Weighted clusters for the spin-1 Heisenberg model on the frustrated bilayer kagome lattice, J = (0.3, 0.8, 1)

Spins 1 sit on the infinite frustrated bilayer kagome lattice. Its 2D cell has six sites (A1 to A6), and A3(−1,1) is A3 shifted by (−1,1) cells. Each cell's 27 bonds form three symmetry classes:
class 1, J₁ = 0.3: A1–A3, A1–A3(−1,1), A1–A5, A1–A5(0,1), A2–A4, A2–A4(1,−1), A2–A6, A2–A6(1,0), A3–A5, A3–A5(1,0), A4–A6, A4–A6(0,1) (in a layer, making separate nets)
class 2, J₂ = 0.8: A1–A4, A2–A3, A5–A6 (rungs, making dimers)
class 3, J₃ = 1: A1–A2, A1–A2(−1,1), A1–A6, A1–A6(0,1), A2–A5, A2–A5(1,0), A3–A4, A3–A4(1,−1), A3–A6, A3–A6(1,0), A4–A5, A4–A5(0,1) (diagonals between the layers, making a connected net)
H = Σ J Sᵢ·Sⱼ counts each bond once, with ħ = 1. Bound the ground-state energy per site, e.

Bounds are rounded outwards (lower ones down, upper ones up), and a tiny safety margin can shift even round values. Unless stated otherwise, gaps and percentages come from the printed numbers.

Let c₁, c₂, c₃ be the means of ⟨S·S⟩ over each class. Then e = 0.6 c₁ + 0.4 c₂ + 2c₃. Adding angular momenta shows 4c₃ ≥ −5 on a four-arm star (A1, A2, A6, A6(0,1), A2(−1,1)), c₂ + 4c₃ ≥ −6 on a five-arm star (A1, A2, A4, A6, A6(0,1), A2(−1,1)) and 6c₁ + 3c₂ + 6c₃ ≥ −6 on a 6-site simplex (A1, A2, A3, A4, A5, A6). Multiplying by 0.25, 0.1 and 0.1 and summing gives e ≥ −2.4500.

Any state bounds e from above. These repeat a unit along the given cell vectors, perhaps with commuting or disjoint gates on top, so that interval arithmetic can evaluate them on the infinite lattice.
optimized unit | repeated by | e ≤
six unentangled spins | (1,0) (0,1) | −1.8 + 10⁻⁶
six spins with 27 commuting gates exp(−iθSᶻSᶻ), one a bond, in local axes | (1,0) (0,1) | −2.0882
one 10-site and one 8-site cluster | (1,0) (1,−3) | −2.0135
one 10-site and one 8-site cluster joined by four 3-site and two 2-site gates | (1,0) (1,−3) | −2.0973

For Anderson's cluster bound, spread one cell's total couplings, 3.6 for c₁, 2.4 for c₂ and 12 for c₃, over the matching terms in a cluster, to make an operator W. Averaged over its symmetry copies, ⟨W⟩ = 6e in the ground state, so e ≥ λ/6 for its lowest eigenvalue λ. The weights can be tuned, and other terms added with weights that cancel over equivalent places, since neither changes that average. These are six of 43 clusters tried with tuned weights, each the best trade-off of bound and simplicity in its size range, except III, picked as a weaker contrast:
I, a tetrahedron: A1, A2, A4, A6
II, a triangle with two of its eleven neighbours: A1, A2, A4, A6, A6(0,1)
III, a 6-site simplex: A1, A2, A3, A4, A5, A6
IV, a triangle with four of its eleven neighbours: A1, A2, A4, A6, A3, A6(0,1), A2(−1,1)
V, a tetrahedron with four of its 14 neighbours: A1, A2, A4, A6, A6(0,1), A2(−1,1), A2(−1,0), A6(1,0)
VI, a 6-site simplex with four of its twelve neighbours: A1, A2, A3, A4, A5, A6, A5(1,0), A1(1,−1), A1(0,−1), A5(0,1)

The table has certified lower bounds on e, with the number of free weights in brackets. The gap is from a row's best bound to the best trial state's energy, relative to that energy's magnitude, 2.0973.
cluster | sites | bonds by class | equal weights | tuned weights | added pair terms | added four-site terms | gap | seconds
I | 4 | 3+1+2 | −3.0001 | −2.7032 (1) | −2.7017 (2) | none free | 29% | 0.1
II | 5 | 4+1+3 | −2.7167 | −2.4258 (5) | −2.4257 (10) | −2.4257 (13) | 16% | 0.2
III | 6 | 6+3+6 | −2.7014 | none free | none free | none free | 29% | 0.1
IV | 7 | 7+2+6 | −2.4269 | −2.2833 (12) | −2.2830 (28) | −2.2830 (64) | 8.9% | 2
V | 8 | 8+1+4 | −2.6391 | −2.2777 (5) | −2.2671 (14) | −2.2668 (30) | 8.1% | 2
VI | 10 | 11+3+10 | −2.3702 | −2.2681 (11) | −2.2544 (30) | not run | 7.5% | 36
On VI, tuned weights close 37% of the gap from −2.3702 and added pair terms 5.0%. The 5 sites of II beat the 6 of III by 0.2757.

Number the sites of V from 1 to 8. Each row's terms share its weight evenly.
for | terms | equal weight | mean in a ground state of that W | tuned weight
c₁ | 2–3, 3–4 | 0.9 | 0.879 | 0.988
c₁ | 2–4 | 0.45 | 0.915 | 1.293
c₁ | 2–8, 4–7 | 0.9 | −1.482 | −0.895
c₁ | 3–5, 3–6 | 0.9 | 0.943 | 0.959
c₁ | 5–6 | 0.45 | 1.000 | 1.255
c₂ | 1–3 | 2.4 | −1.067 | 2.4
c₃ | 1–2, 1–4 | 6 | −1.176 | 6.091
c₃ | 1–5, 1–6 | 6 | −1.231 | 5.909
Equal weights let c₁ be −1.482 on 2–8 but 1.000 on the equivalent 5–6. Tuning gives these two terms the weights −0.45 and 1.3, and both means become 0.959 in a mixture of the tuned W's lowest states. For total Sᶻ = 3, 4, 5, 6, 7, W's lowest levels are −13.6661, −13.6661, −13.6661, −13.6660, 0.7241, and no other sector goes below the least of them. With these rounded weights, interval Cholesky factorization proves W ≥ −13.6662, so e ≥ −2.2777.

That optimum still tells apart operators that the lattice makes equivalent. Added terms equalize the sets (a) and (b) in turn, each the best of up to four tried, using two of the nine further free weights.
set | added terms | mean just before its turn | weight
(a) | S·S on 2–6, 4–5 | 0.980 | 1.285
(a) | S·S on 2–7, 4–8 | 0.918 | −1.285
(b) | S·S on 2–5, 4–6 | 1.000 | 1.285
(b) | S·S on 3–7, 3–8 | 0.939 | −1.285
The eight earlier weights are now 1.771, 0.937, −0.662, 0.944, 0.61, 2.4, 6.16, 5.84. With this rounding, W ≥ −13.6044, so e ≥ −2.2674, a gain of 0.0103. With unrounded weights, the two steps bring 19% and 81% of the gain. The table's −2.2671 comes from a separate certificate, with all 14 free weights tuned to seven decimals.

The best lower bound is the table's entry for VI with added pair terms, whose certificate isn't printed. So −2.2544 ≤ e ≤ −2.0973, which is 0.2973 to 0.4544 below the unentangled state's −1.8.
uncertified mean | optimum of cluster VI | best trial state | difference × coefficient in e
c₁ | 0.9216 | 0.8999 | −0.0130
c₂ | −1.0616 | −1.0740 | −0.0050
c₃ | −1.1913 | −1.1038 | 0.1750
The last column adds up to 0.1570, which differs from cluster VI's gap of 0.1571 owing to rounding.

Retuning cluster V, without added terms, at other values of J₁ gives these bounds, beside its uncertified means:
J₁ | e ≥ | c₁ | c₂ | c₃
−0.3 | −3.4420 | 0.98 | −1.14 | −1.20
−0.1 | −3.0515 | 0.97 | −1.13 | −1.20
0.1 | −2.6632 | 0.97 | −1.12 | −1.20
0.5 | −2.1637 | −0.20 | −0.32 | −0.92
0.7 | −2.3227 | −0.51 | 0.08 | −0.82
1.1 | −2.9277 | −0.78 | 0.97 | −0.80
Used as a trial state at another J₁, the original ground state has energy e + (2c₁)(J₁ − 0.3), which can't be below that row's bound. Since e ≤ −2.0973, J₁ = 0.5 gives c₁ ≥ (−2.1637 + 2.0973)/0.4 ≥ −0.166.